A stack of three layers of electrons and holes

Fermions with the Coulomb interaction fill parallel planes, each with density 1/(πr_s²) and a neutralizing background in that plane, with no tunnelling. In Hartree units, we bound the ground-state energy per particle, ε, for d = 10, 20 and 40.

Layer | Height z | Charge | r_s | Flavours | Principal masses
1 | 0 | −1 | 15 | 2 | 2, 4
2 | d | 1 | 30 | 4 | 1
3 | 3d | −1 | 20 | 1 | 1, 4

Bounds on ε are rounded outwards (lower ones down, upper ones up). Gaps and the trial's gain come from the printed numbers.

A layer with ν flavours has kinetic energy at least t = 1/(ν m r_s²), and its Fermi sea has the exchange energy −8/(3π√ν r_s), with m the masses' geometric mean and exchange reduced by the ellipse. From above, each layer is independently a sea, a polarized sea or a crystal (a polarized determinant of Gaussians on a triangular lattice). Let x be its share of the particles.

Layer | Share x | t | Exchange | Best state | Kinetic | Potential
1 | 16/29 | 0.000786 | −0.0397 | crystal | 0.00546 | −0.06939
2 | 4/29 | 0.000278 | −0.0141 | crystal | 0.00308 | −0.03426
3 | 9/29 | 0.00125 | −0.0412 | crystal | 0.00433 | −0.05139
So Σxt = 0.00086 and ε ≤ −0.0541.

From below (Onsager, Lieb–Narnhofer), smear each charge of layer i, and its background, over a ball of radius Rᵢ, and let zᵢⱼ be the layers' distances. By Newton's theorem that can only lower repulsion, and leaves attraction alone if Rᵢ + Rⱼ ≤ zᵢⱼ. The smeared energy is positive, once the self-energies 3x/(5R) are added. A sheet's potential is −2πn|z|, so unsmearing the backgrounds costs xᵢ⟨|zᵢⱼ + h − h′| − zᵢⱼ⟩/r_s,j² for each ordered pair of layers, h and h′ being heights in their balls. Within a layer that's 18xR/(35r_s²). For hollow shells 3/5 and 18/35 become 1/2 and 2/3.

d = 10 | 1 | 2 | 3
R | 6.5 | 3.5 | 16.5
R/r_s | 0.43 | 0.12 | 0.83
self-energy | 0.05093 | 0.02365 | 0.01129
own background | 0.00820 | 0.00028 | 0.00658
Opposite charges about touch for 1–2 (6.5 + 3.5 ≤ 10) and 2–3 (3.5 + 16.5 ≤ 20). No two layers' balls overlap. So ε ≥ 0.00086 − 0.08587 − 0.01506, which certifies −0.1001.

d = 20 | 1 | 2 | 3
R | 11.7 | 8.3 | 21.6
R/r_s | 0.78 | 0.28 | 1.1
self-energy | 0.02829 | 0.00997 | 0.00862
own background | 0.01475 | 0.00065 | 0.00862
Opposite charges about touch for 1–2 (11.7 + 8.3 ≤ 20). No two layers' balls overlap. So ε ≥ 0.00086 − 0.04688 − 0.02402, which certifies −0.0701.

d = 40 | 1 | 2 | 3
R | 15.8 | 24.2 | 21.6
R/r_s | 1.1 | 0.81 | 1.1
self-energy | 0.02095 | 0.00342 | 0.00862
own background | 0.01993 | 0.00191 | 0.00862
Opposite charges about touch for 1–2 (15.8 + 24.2 ≤ 40). No two layers' balls overlap. So ε ≥ 0.00086 − 0.03299 − 0.03046, which certifies −0.0626.

ε ≥ | d = 10 | d = 20 | d = 40
equal shells | −0.1105 (R = 5) | −0.0717 (R = 10) | −0.0663 (R = 14.9)
unequal shells | −0.0902 | −0.0687 | −0.0649
unequal balls | −0.1001 | −0.0701 | −0.0626
best gap/0.0550, the trial's gain over Σxt | 66% | 27% | 15%